A particle in a polyiamond of 31 triangles

·· ▲A ▼B ▲C ▼D ▲E ▼F ▲G ·· ··
▲H ·· ▲I ▼J ▲K ▼L ▲M ▼N ▲O ▼P
▼Q ▲R ▼S ▲T ▼U ▲V ▼W ▲X ▼Y ··
·· ▼Z ▲a ▼b ▲c ▼d ·· ▼e ·· ··

These equilateral triangles of side 1 are joined along their common edges. Bound the lowest eigenvalue λ₁ of the continuum −∇² with hard walls. Then enclose the next levels.

Bounds are rounded outwards (lower ones down, upper ones up), and the tabulated levels μ are rounded down. Gaps and ratios come from the printed bounds.

The area is 31√3/4, so Faber–Krahn gives λ₁ ≥ 1.353. Along the three lattice directions, chord lengths ℓ are at most (5, 4, 4) in U, V and W; (4, 4, 4) in C, D, E, J, K, L and M; (5, 4, 3) in R, S, T and X. Each chord costs at least π²/ℓ², |∇ψ|² is 2/3 of the three squared derivatives' sum, and no triangle, listed or not, has a smaller Σ1/ℓ² than the first, so λ₁ ≥ (2π²/3)(1/25 + 1/16 + 1/16) ≥ 1.085.

Crouzeix–Raviart functions are linear on each triangle and match only at edge midpoints. Their lowest level μ obeys μu = 16u − 4s, where s sums u over the other edges of an edge's two triangles. By Collatz–Wielandt, the largest s/u for any positive u on the 37 inner edges bounds μ from below:

edge | u | s | s/u ≤
AB | 8 | 28 | 3.500
BC | 28 | 8 + 35 + 55 = 98 | 3.500
CD | 35 | 28 + 55 + 42 = 125 | 3.572
CJ | 55 | 28 + 35 + 51 + 84 = 198 | 3.600
DE | 42 | 35 + 39 + 75 = 149 | 3.548
EF | 39 | 42 + 75 + 22 = 139 | 3.565
EL | 75 | 42 + 39 + 97 + 92 = 270 | 3.600
FG | 22 | 39 + 39 = 78 | 3.546
GN | 39 | 22 + 73 + 45 = 140 | 3.590
HQ | 6 | 20 | 3.334
IJ | 51 | 55 + 44 + 84 = 183 | 3.589
IS | 44 | 51 + 42 + 65 = 158 | 3.591
JK | 84 | 55 + 51 + 97 + 99 = 302 | 3.596
KL | 97 | 75 + 84 + 99 + 92 = 350 | 3.609
KU | 99 | 84 + 97 + 87 + 89 = 357 | 3.607
LM | 92 | 75 + 97 + 73 + 86 = 331 | 3.598
MN | 73 | 39 + 92 + 86 + 45 = 262 | 3.590
MW | 86 | 92 + 73 + 81 + 63 = 309 | 3.594
NO | 45 | 39 + 73 + 21 + 28 = 161 | 3.578
OP | 21 | 45 + 28 = 73 | 3.477
OY | 28 | 45 + 21 + 33 = 99 | 3.536
QR | 20 | 6 + 42 + 22 = 70 | 3.500
RS | 42 | 44 + 20 + 22 + 65 = 151 | 3.596
RZ | 22 | 20 + 42 + 15 = 77 | 3.500
ST | 65 | 44 + 42 + 87 + 60 = 233 | 3.585
TU | 87 | 99 + 65 + 60 + 89 = 313 | 3.598
Tb | 60 | 65 + 87 + 30 + 32 = 214 | 3.567
UV | 89 | 99 + 87 + 81 + 54 = 321 | 3.607
VW | 81 | 86 + 89 + 54 + 63 = 292 | 3.605
Vd | 54 | 89 + 81 + 24 = 194 | 3.593
WX | 63 | 86 + 81 + 33 + 27 = 227 | 3.604
XY | 33 | 28 + 63 + 27 = 118 | 3.576
Xe | 27 | 63 + 33 = 96 | 3.556
Za | 15 | 22 + 30 = 52 | 3.467
ab | 30 | 60 + 15 + 32 = 107 | 3.567
bc | 32 | 60 + 30 + 24 = 114 | 3.563
cd | 24 | 54 + 32 = 86 | 3.584

So μ ≥ 16 − 4×350/97 = 152/97, from KL. Liu's bound 1/λ₁ ≤ 1/μ + (0.1893h)² allows for what such functions miss on triangles of side h. With h = 1 it gives λ₁ ≥ 1.483. From above, take a continuous piecewise linear ψ with these values on the lattice with h = 1/2, where dots lie on the wall:

         ·   ·   ·   ·   ·   ·   ·
       ·   1   3   6   8   7   5   ·
     ·   ·   ·   9  14  14  12   7   ·   ·   ·
   ·   ·   ·   9  16  19  17  13   7   2   ·
 ·   0   ·   8  15  19  19  15  10   4   ·
   ·   2   6  12  16  16  13   8   5   ·
     ·   4   8  11  12   9   ·   2   ·
       ·   3   5   6   5   ·   ·   ·
         ·   ·   ·   ·   ·       ·

With Σψ² = 4890 and Σψψ′ = 12975 over neighbouring pairs, λ₁ ≤ 32(14670 − 12975)/(14670 + 12975) ≤ 1.963. On finer meshes, the same two methods give:

h | edges | μ | lower | upper | gap/upper | time
1/2 | 167 | 1.743 | 1.716 | 1.951 | 12% | 9 ms
1/4 | 706 | 1.792 | 1.784 | 1.870 | 4.6% | 20 ms
1/8 | 2900 | 1.8119 | 1.810 | 1.843 | 1.8% | 40 ms
1/16 | 11752 | 1.820 | 1.819 | 1.833 | 0.76% | 0.7 s (also bounding λ₂ to λ₉)

The finest mesh also proves λ₂ ≥ ρ = 3.63. For a normalized trial state u of energy Λ < ρ and a field σ with div σ = −Λu, let η² = ∫|σ − ∇u|². Lehmann–Goerisch gives 1/λ₁ ≤ 1/Λ + ρη²/(Λ²(ρ − Λ)).

degree | triangles | η² | lower | upper Λ | gap/upper | time
2 | 124 | 0.0235 | 1.796 | 1.843 | 2.6% | 10 ms
4 | 124 | 0.0061 | 1.817 | 1.830 | 0.71% | 20 ms
2 | 220, graded | 0.00326 | 1.8223 | 1.8289 | 0.36% | 10 ms
4 | 316, graded | 2.84×10⁻⁵ | 1.825996 | 1.826054 | 0.0032% | 40 ms

With λ₆ ≥ 9.2 and five trial states of degree 4, the matrix form of the same bound gives:

level | Liu, h = 1/16 | lower | upper | upper over λ₁'s
2 | 3.633 | 3.64219 | 3.64229 | 1.99
3 | 4.998 | 5.01892 | 5.01929 | 2.75
4 | 6.458 | 6.48311 | 6.48370 | 3.55
5 | 7.768 | 7.79261 | 7.79346 | 4.27